The vertical singlet–triplet gap of carbon monosulfide, by partitioning

Carbon monosulfide, CS, has a bond of 1.53 Å, with z pointing from C to S. Ĥ is the Coulomb Hamiltonian of 10 electrons (12 more are frozen) in 8 orbitals: 5σ² 6σ² 7σ² 2π⁴ of Hartree–Fock (RHF) in cc-pVTZ, and the 3 virtual combinations closest to the STO-3G space. Its rounded integrals define a finite-basis problem, not the continuum one. Energies are in mEh, with totals counted from E(RHF) = −435.353 Eh. The Fock levels are 5σ −1102 (59% on S), 6σ −691 (67% on S), 7σ −469 (78% on C), 2π −463 (72% on S), 3π 158 (72% on C) and 8σ 597 (52% on S). Percentages are uncertified weights of orbitals on atoms and, below, of vectors in excitations i → a of the RHF determinant (only the largest are listed). The active orbitals are then relaxed to minimize the mean energy of the two states below (CASSCF), and keep their names.

Bound G = E(triplet) − E(singlet) between the lowest states of each spin in these orbitals (labels in C₂v), from growing sets of perturbatively selected configurations. Bounds are rounded outwards. Widths are taken from the printed bounds; other table entries, intermediate steps and diagnostics use unrounded values.

As an exception, the bounds on G come from the printed bounds on the two energies. The Ritz bound U is rounded up.

Each set starts from the heaviest configuration in its spin's lowest state, as found by an untimed diagonalization. The kept configurations give a Ritz bound U, with residual r. Replacing Ĥ's block among the others by anything smaller gives a lower bound, as a small Schur complement. Two choices are a flat floor q, and a scaled diagonal U + κ(D − U), with D each configuration's mean energy. The best q and κ are found from that whole block, and proved by Cholesky factorizations. For small r, the scaled bound is usually about U − e₂/κ, where e₂ = Σr²/(D − U) is the second-order correction.

The singlet (328 ¹A₁ states) starts from RHF's occupations. Its largest second-order terms are 68.2 (2π² → 3π²), 30.5 (7σ 2π → 3π 8σ) and 11.3 (5σ 2π → 3π 8σ). With a residual norm of 370.56 and q = 148, the flat bound is 75.93 − √(72.07² + 370.56²) ≈ −301.6.
kept | ms | U | ‖r‖ | q | flat bound | e₂ | κ | scaled bound | state that limits κ
1 | 26 | 3.9 | 371 | 148 | −301.6 | 152 | 0.31 | −246.4 | 84% 2π → 3π
4 | 32 | −31.7 | 299 | 158 | −252.7 | 79.9 | 0.38 | −184.8 | 84% 2π → 3π
12 | 27 | −60.4 | 242 | 266 | −212.6 | 40.3 | 0.51 | −139.2 | 59% 2π → 3π
33 | 30 | −85.7 | 145 | 485 | −130.1 | 12.7 | 0.61 | −108.4 | 19% 6σ² 2π² → 3π⁴
73 | 57 | −95.2 | 93.9 | 692 | −108.2 | 4.14 | 0.65 | −102.2 | 30% 6σ² 2π² → 3π⁴
150 | 93 | −98.3 | 47.0 | 982 | −100.7 | 0.882 | 0.75 | −99.6 | 11% 5σ 7σ 2π² → 3π⁴
With 73 kept, the scaled bound is 3.0 under the uncertified −99.198, and the flat one 9.0. Plain U − e₂ is no bound: with 33 kept it gives −98.4, above that −99.198.

The triplet (384 ³B₁ states) starts from 7σ → 3π. Its largest second-order terms are 37.4 (7σ 2π² → 3π³), 18.6 (6σ 2π → 3π²) and 11.2 (7σ² 2π → 3π² 8σ). With a residual norm of 321.72 and q = 218, the flat bound is 171.01 − √(46.99² + 321.72²) ≈ −154.2.
kept | ms | U | ‖r‖ | q | flat bound | e₂ | κ | scaled bound | state that limits κ
1 | 72 | 124.1 | 322 | 218 | −154.2 | 122 | 0.25 | −101.1 | 58% 7σ 2π → 3π²
4 | 72 | 107.9 | 285 | 222 | −134.6 | 88.5 | 0.29 | −72.4 | 55% 7σ 2π → 3π²
15 | 58 | 65.6 | 232 | 307 | −110.1 | 39.6 | 0.50 | −11.9 | 61% 7σ 2π → 3π²
37 | 59 | 51.1 | 182 | 308 | −100.7 | 21.9 | 0.52 | 4.3 | 60% 7σ 2π → 3π²
84 | 49 | 34.3 | 98.6 | 355 | −4.0 | 4.85 | 0.64 | 26.2 | 61% 7σ 2π → 3π²
173 | 98 | 30.5 | 48.0 | 465 | 23.3 | 1.02 | 0.67 | 28.7 | 42% 6σ 2π → 3π²
With 84 kept, the scaled bound is 3.2 under the uncertified 29.379, and the flat one 33. Ignoring the signs outside the kept 84, as Gershgorin's discs do, would cut κ from 0.64 to −0.10.

Factorizations show that no other symmetry of either spin in this space falls below its bound. Row by row, with the better lower bound, G lies in [−105.0, 370.5], [−40.7, 292.7], [48.5, 204.8], [90.0, 159.5], [121.4, 136.5] and [127.0, 130.1]. The last is [3.455, 3.541] eV, with a width of 2.4% of the uncertified |G| = 128.6 mEh. In this space the singlet is lower, as row 3 is the first to show.

Varying C–S, with new orbitals and about 45% kept:
C–S | singlet | energy | triplet | energy | G
1.30 Å | ¹A₁, 94% RHF's occupations | [−0.09, 0.56] | ³B₁, 92% 7σ → 3π | [142.42, 143.20] | [141.86, 143.29]
1.53 Å | ¹A₁, 91% RHF's occupations | [−99.6, −98.3] | ³B₁, 86% 7σ → 3π | [28.7, 30.5] | [127.0, 130.1]
1.80 Å | ¹A₁, 85% RHF's occupations | [−65.8, −62.5] | ³B₁, 77% 7σ → 3π | [42.4, 45.3] | [104.9, 111.1]
2.10 Å | ¹A₁, 67% RHF's occupations | [−19.2, 11.1] | ³A₁, 78% 2π → 3π | [66.2, 71.8] | [55.1, 91.0]
2.40 Å | ¹A₁, 29% RHF's occupations | [−26.9, 72.3] | ³A₁, 49% 2π → 3π | [78.2, 104.0] | [5.9, 130.9]

So G falls at each step up to 2.10 Å.